Model of an ion on its second red and first blue sidebands: second level of a sector

A doublet (σz = ±1, σ₊ = σ₋† = |↑⟩⟨↓|) couples to an untruncated oscillator a. In units of a's quantum,
H = a†a + 2.5σz + 0.6(a²σ₊ + a†²σ₋) + 1.5(a†σ₊ + aσ₋).
Enclose the second-lowest eigenvalue E among the states that H connects to |0,↓⟩ (no quanta).

Bounds are rounded outwards (lower ones down, upper ones up). Gaps come from the printed numbers.

a²σ₊ annihilates |0,↓⟩, and a†σ₊ and a†²σ₋ alternately generate |0,↓⟩, |1,↑⟩, |3,↓⟩, |4,↑⟩, |6,↓⟩, …. In this chain d(n) = ⟨n|H|n⟩ and β(n) = ⟨n−1|H|n⟩², counting sites from 0.
|3j,↓⟩: d(2j) = 3j − 2.5, β(2j) = 0.36(3j)(3j−1).
|3j+1,↑⟩: d(2j+1) = (3j+1) + 2.5 = 3j + 3.5, β(2j+1) = 2.25(3j+1).
Thus d = −2.5, 3.5, 0.5, 6.5, 3.5, 9.5, 6.5, 12.5, … and β = 0, 2.25, 2.16, 9, 10.8, 15.75, 25.92, 22.5, ….

For any weight q > 0, a link can lower the energy by at most qψ(n)² + (β/q)ψ(n−1)², by a completed square. So H ≥ diag R, with R(n) = d(n) − q(n) − β(n+1)/q(n+1) and q(0) = 0. For the tail, q(2j) = 0.64(3j) and q(2j+1) = 0.4(3j+1) give
R(2j) = 3j − 2.5 − 0.64(3j) − 5.625 = 1.08j − 8.125,
R(2j+1) = 3j + 3.5 − 0.4(3j+1) − 0.5625(3j+2) = 0.1125j + 1.975.
Beyond site 14, R(n) ≥ R(16) = 0.515 ≥ x = −1.754, so there the pivots of H − x, eliminated inwards by p(n) = d(n) − x − β(n+1)/p(n+1), are at least q(n). From q(15) = 8.8, rounding down:
p(14): 20.254 − 49.5/8.8 → 14.629
p(13): 23.254 − 151.2/14.629 → 12.918
p(12): 17.254 − 42.75/12.918 → 13.944
p(11): 20.254 − 110.16/13.944 → 12.353
p(10): 14.254 − 36/12.353 → 11.339
p(9): 17.254 − 75.6/11.339 → 10.586
p(8): 11.254 − 29.25/10.586 → 8.49
p(7): 14.254 − 47.52/8.49 → 8.656
p(6): 8.254 − 22.5/8.656 → 5.654
p(5): 11.254 − 25.92/5.654 → 6.669
p(4): 5.254 − 15.75/6.669 → 2.892
p(3): 8.254 − 10.8/2.892 → 4.519
p(2): 2.254 − 9/4.519 → 0.262
p(1): 5.254 − 2.16/0.262 → −2.991
p(0): −0.746 + 2.25/2.991 → 0.006
With one negative pivot, Sylvester's law of inertia allows at most one level below x, so E ≥ −1.754.

Cutting the chain after site 14 can only raise each level (Ritz). At x = −1.752, rounding up:
p(14): 20.252 → 20.252
p(13): 23.252 − 151.2/20.252 → 15.787
p(12): 17.252 − 42.75/15.787 → 14.545
p(11): 20.252 − 110.16/14.545 → 12.679
p(10): 14.252 − 36/12.679 → 11.413
p(9): 17.252 − 75.6/11.413 → 10.628
p(8): 11.252 − 29.25/10.628 → 8.5
p(7): 14.252 − 47.52/8.5 → 8.662
p(6): 8.252 − 22.5/8.662 → 5.655
p(5): 11.252 − 25.92/5.655 → 6.669
p(4): 5.252 − 15.75/6.669 → 2.891
p(3): 8.252 − 10.8/2.891 → 4.517
p(2): 2.252 − 9/4.517 → 0.26
p(1): 5.252 − 2.16/0.26 → −3.055
p(0): −0.748 + 2.25/3.055 → −0.011
Two are negative, so E < −1.752.

Likewise, with more digits and enough sites to converge, for levels 1 to 3:
level | uncoupled | lower | upper
1 | −2.5 | −2.9160 | −2.9159
2 | 0.5 | −1.7532 | −1.7531
3 | 3.5 | −0.6442 | −0.6441
Levels 2 and 3 stay at least 1.10 apart.

Levels 1 to 3 have the mean spacing D ≈ 1.14. Each row is a separate certificate, whose pivots keep more digits than the worked ones.
last site kept | lower (pivots) | upper (chain cut there) | gap/D | time
1 | −7.1 (tail) | 3.9 | 9.6 | 3 ms
4 | −4.89 (tail) | −1.39 | 3.1 | 3 ms
7 | −3.81 (tail) | −1.70 | 1.9 | 3 ms
11 | −1.7542 | −1.7514 | 0.0025 | 4 ms
15 | −1.753182 | −1.753139 | 3.8e-5 | 5 ms
20 | −1.753163650 | −1.753163583 | 5.9e-8 | 4 ms
(tail): set by the least R further out.

The uncertified eigenvector's largest weights are 38% on |3,↓⟩, 22% on |6,↓⟩ and 17% on |4,↑⟩, with ⟨a†a⟩ ≈ 4.63 and ⟨σz⟩ ≈ −0.443.